Is there a bond in the 4fφ state of FH⁹⁺?

An electron in ℝ³ has H = −½Δ − 9/r_A − 1/r_B in atomic units, with A and B fixed R apart. In ξ = (r_A+r_B)/R and η = (r_B−r_A)/R, the level that becomes 4f in the united atom, 4fφ, has axial angular momentum m = 3, no node in ξ and no node in η. With its energy E(R), does W = E + 9/R have a well, or dip under its limit at infinite R?

Bounds are rounded outwards (lower ones down, upper ones up), with R²E rounded down and distances after "good to" up. The percentage and the limit on t come from the printed numbers, and are rounded down.

At large R, 4fφ becomes A's n = 4 parabolic state with n₁ = 0, n₂ = 0, at −81/32. There W ≈ −81/32 + 8/R + 40/(27R³) (uncertified), which repels at long range through the charges 1 and 8 of the fragments.

With E = −2p²/R², 2r_Ar_B(H−E) is the sum of X = −∂(ξ²−1)∂ + 9/(ξ²−1) + p²(ξ²−1) − 10Rξ on ξ > 1 and Y = −∂(1−η²)∂ + 9/(1−η²) + p²(1−η²) − 8Rη on |η| < 1. X's lowest eigenvalue α and Y's lowest β grow with p and cancel at the level, so 4fφ lies above a trial energy exactly when α + β > 0 there. On Laguerre and Legendre series, X and Y are diagonal plus a sum of squares. Dropping the squares beyond a cut gives exact floors under α and β, and zeroing the coefficients beyond it gives ceilings. At R = 33.8, cuts at N Laguerre and L Legendre terms give:
N | L | W ≥ | W ≤ | above −81/32?
2 | 12 | −5.016 | −2.009 | undecided
2 | 14 | −3.954 | −2.158 | undecided
2 | 16 | −3.018 | −2.241 | undecided
2 | 18 | −2.459 | −2.278 | yes
2 | 20 | −2.320 | −2.290 | yes
2 | 23 | −2.296 | −2.294 | yes

By the virial theorem the product RE falls as R grows, with slope −⟨−½Δ⟩. So a floor under E at R keeps W ≥ −81/32 inwards as far as (RE + 9)/(−81/32). From R = 40:
E(40) ≥ −2.56, so RW ≥ 40×(−2.56) + 9 = −93.4, good to 36.9.
E(36.9) ≥ −2.56, so RW ≥ 36.9×(−2.56) + 9 = −85.464, good to 33.8.
E(33.8) ≥ −2.57, so RW ≥ 33.8×(−2.57) + 9 = −77.866, good to 30.8.
E(30.8) ≥ −2.57, so RW ≥ 30.8×(−2.57) + 9 = −70.156, good to 27.8.
E(27.8) ≥ −2.57, so RW ≥ 27.8×(−2.57) + 9 = −62.446, good to 24.7.
E(24.7) ≥ −2.58, so RW ≥ 24.7×(−2.58) + 9 = −54.726, good to 21.7.
E(21.7) ≥ −2.58, so RW ≥ 21.7×(−2.58) + 9 = −46.986, good to 18.6.
E(18.6) ≥ −2.59, so RW ≥ 18.6×(−2.59) + 9 = −39.174, good to 15.5.
E(15.5) ≥ −2.6, so RW ≥ 15.5×(−2.6) + 9 = −31.3, good to 12.4.
E(12.4) ≥ −2.62, so RW ≥ 12.4×(−2.62) + 9 = −23.488, good to 9.3.
E(9.3) ≥ −2.64, so RW ≥ 9.3×(−2.64) + 9 = −15.552, good to 6.2.
E(6.2) ≥ −2.69, so RW ≥ 6.2×(−2.69) + 9 = −7.678, good to 3.1.
E(3.1) ≥ −2.82, so RW ≥ 3.1×(−2.82) + 9 = 0.258, which isn't negative.
These 13 steps (0.1 s) prove W ≥ −81/32 for all R ≤ 40. They exclude neither a well above −81/32 nor one beyond 40. The 8/R alone would allow steps of 8/(81/32) ≈ 3.16; the first is 3.1, and the shortest but the last 3.

As the lowest level of its symmetry, 4fφ also has a concave R²E, since in lengths scaled by R it is the minimum of expectation values that are linear in R. So its chords are floors, and 6 of them (with coefficients shown rounded) do the same work:
0 to 2: R²E from 0 to −11.66, so W ≥ 3.17/R ≥ 1.5850
2 to 5: R²E from −11.66 to −68.03, so W ≥ 25.92/R² − 9.79/R ≥ −0.9212
5 to 10: R²E from −68.03 to −262.99, so W ≥ 126.93/R² − 29.992/R ≥ −1.7717
10 to 20: R²E from −262.99 to −1032.43, so W ≥ 506.45/R² − 67.944/R ≥ −2.2788
20 to 30: R²E from −1032.43 to −2308.08, so W ≥ 1518.87/R² − 118.565/R ≥ −2.3139
30 to 40: R²E from −2308.08 to −4089.97, so W ≥ 3037.59/R² − 169.189/R ≥ −2.3559

At R = 33.8, E ≤ −2.5607 lies at least 0.0294 under −81/32, which is at least 11% of the repulsion 9/33.8. Multiplying both charges by t and dividing R by t multiplies E by t² and the repulsion by t³, so 4fφ would dip under its limit for t < 0.11.